Weighted Anderson clusters for the spin-½ Heisenberg ladder with columnar dimerization

Each cell n ∈ ℤ has spins aₙ, bₙ, cₙ and dₙ of length ½ (ħ = 1), and

H = Σₙ [aₙ·cₙ + bₙ·dₙ + 0.5 (cₙ·aₙ₊₁ + dₙ·bₙ₊₁) + 0.25 (aₙ·bₙ + cₙ·dₙ)].

Bound the ground-state energy per cell, e, by sharing each coupling among its copies in a finite cluster, equally and then optimally.

Gaps and percentage ranges come from the printed, rounded bounds, and the ranges are rounded outwards (lower ends down, upper ends up).

If the translates of K add up to H, then e is at least K's lowest level. All bounds are verified and rounded outwards. On the consecutive sites a₁, b₁, c₁, d₁, a₂, b₂ (written a₁…b₂), equal shares give

K = a₁·c₁ + b₁·d₁ + (1/2) (c₁·a₂ + d₁·b₂) + (1/8) (a₁·b₁ + a₂·b₂) + (1/4) c₁·d₁.

The sectors of K begin at −1.7282 for total spin 0 (5 multiplets), −1.598 for 1 (9), −0.514 for 2 (5) and 0.875 for 3 (1). The lowest is a root of 128λ⁴ + 256λ³ + 6λ² − 97λ − 6. So e ≥ −1.729.

The lowest multiplet has ⟨a₁·b₁⟩ = −0.15 and ⟨a₂·b₂⟩ = −0.63. To first order, moving part of a positive coupling to a copy with a higher mean raises the level. Optimizing and rounding gives

K = a₁·c₁ + b₁·d₁ + 0.5 c₁·a₂ + 0.5 d₁·b₂ + 0.3 a₁·b₁ − 0.05 a₂·b₂ + 0.25 c₁·d₁.

The sectors of K begin at −1.658 for total spin 0, −1.645 for 1, −0.566 for 2 and 0.875 for 3. So e ≥ −1.658. This cluster's −1.652 in the table below uses the shares before rounding.

Matrix-product states of bond dimension χ give e ≤ −1.188 (χ = 2), −1.547 (χ = 4), −1.5815 (χ = 8), −1.5826 (χ = 16) and −1.5827 (χ = 32 to 48). For 14 of the 32 clusters tried, picked by their results, the table has the lower bound with equal shares, that level's total spin, and the bound with optimized shares. A gap is the distance to −1.5827 as a fraction of |e| ≈ 1.5827.

cluster | spins | states | equal shares | total spin | gap | optimized | gap | time
a₁…b₂ | 6 | 64 | −1.729 | 0 | 9.2% | −1.652 | 4.4% | 0.02 s
c₁…a₃ | 7 | 128 | −1.698 | ½ | 7.3% | −1.646 | 4.0% | 0.03 s
a₁…d₂ | 8 | 256 | −1.648 | 0 | 4.1% | −1.644 | 3.9% | 0.07 s
a₁…a₃ | 9 | 512 | −1.631 | ½ | 3.1% | −1.619 | 2.3% | 0.09 s
a₁…b₃ | 10 | 1024 | −1.671 | 0 | 5.6% | −1.595 | 0.78% | 0.1 s
b₁…c₃ | 10 | 1024 | −1.626 | 1 | 2.7% | −1.598 | 0.97% | 0.1 s
c₁…d₃ | 10 | 1024 | −1.671 | 0 | 5.6% | −1.595 | 0.78% | 0.1 s
d₁…a₄ | 10 | 1024 | −1.619 | 1 | 2.3% | −1.599 | 1.0% | 0.1 s
c₁…a₄ | 11 | 2048 | −1.656 | ½ | 4.6% | −1.594 | 0.71% | 0.3 s
b₁…a₄ | 12 | 4096 | −1.610 | 0 | 1.7% | −1.594 | 0.71% | 0.6 s
c₁…b₄ | 12 | 4096 | −1.698 | 0 | 7.3% | −1.594 | 0.71% | 1 s
a₁…a₄ | 13 | 8192 | −1.611 | ½ | 1.8% | −1.5898 | 0.45% | 0.9 s
a₁…b₄ | 14 | 16384 | −1.646 | 0 | 4.0% | −1.5854 | 0.17% | 3 s
c₁…d₄ | 14 | 16384 | −1.646 | 0 | 4.0% | −1.5854 | 0.17% | 4 s

So −1.5854 ≤ e ≤ −1.5827. The lower bound comes from the row a₁…b₄, by a separate certificate that is not printed. Optimized, a₁…b₃ already beats the −1.610 of twelve spins with equal shares. The cluster d₁…a₄, which cuts b₁·d₁, c₁·a₂, c₁·d₁ on the left and a₄·c₄, d₃·b₄, a₄·b₄ on the right, leaves an optimized gap of 0.0163, which is 1.3 times the 0.0123 of a₁…b₃, which cuts c₀·a₁, d₀·b₁ on the left and a₃·c₃, b₃·d₃ on the right. On c₁…a₄ optimizing gains 0.062. With the rest kept equal, reweighting aₙ·cₙ and bₙ·dₙ alone recovers 13% of the unrounded gain; cₙ·aₙ₊₁ and dₙ·bₙ₊₁ alone, 14%; aₙ·bₙ and cₙ·dₙ alone, 73%.

On c₁…d₄, the rounded shares below, listed from left to right, prove e ≥ −1.5865. This cluster's −1.5854 in the table above uses the shares before rounding. At the optimum, some state of the lowest level gives all copies of a term one mean. The means are uncertified.

term | copies' means at equal shares | new shares | common mean at the optimum | trial state
aₙ·cₙ | −0.65, −0.70, −0.72 | 0.46, 0.51, 0.03 | −0.695 | −0.700
bₙ·dₙ | −0.65, −0.70, −0.72 | 0.46, 0.51, 0.03 | −0.695 | −0.700
cₙ·aₙ₊₁ | −0.27, −0.14, −0.12 | 0.11, 0.26, 0.13 | −0.135 | −0.123
dₙ·bₙ₊₁ | −0.27, −0.14, −0.12 | 0.11, 0.26, 0.13 | −0.134 | −0.123
aₙ·bₙ | −0.13, −0.11, −0.10 | 0.1, 0.14, 0.01 | −0.123 | −0.121
cₙ·dₙ | −0.62, −0.17, −0.11, −0.10 | −0.01, 0.14, 0.12, 0 | −0.123 | −0.121

The classical energy is −0.875, so fluctuations deepen it by 80.8 to 81.2%. Linear spin-wave theory gives −1.3797, above [−1.5854, −1.5827].

With coupling J on aₙ·bₙ and cₙ·dₙ, the cluster a₁…b₂ has these rounded best shares. The upper bounds use χ ≤ 16.

J | equal-share bound | shares of aₙ·bₙ | e ≥ | e ≤
0.125 | −1.669 | 0.15, −0.025 | −1.628 | −1.560
0.375 | −1.796 | 0.5, −0.125 | −1.706 | −1.621
0.5 | −1.871 | 0.6, −0.1 | −1.774 | −1.678
0.75 | −2.047 | 0.9, −0.15 | −1.951 | −1.844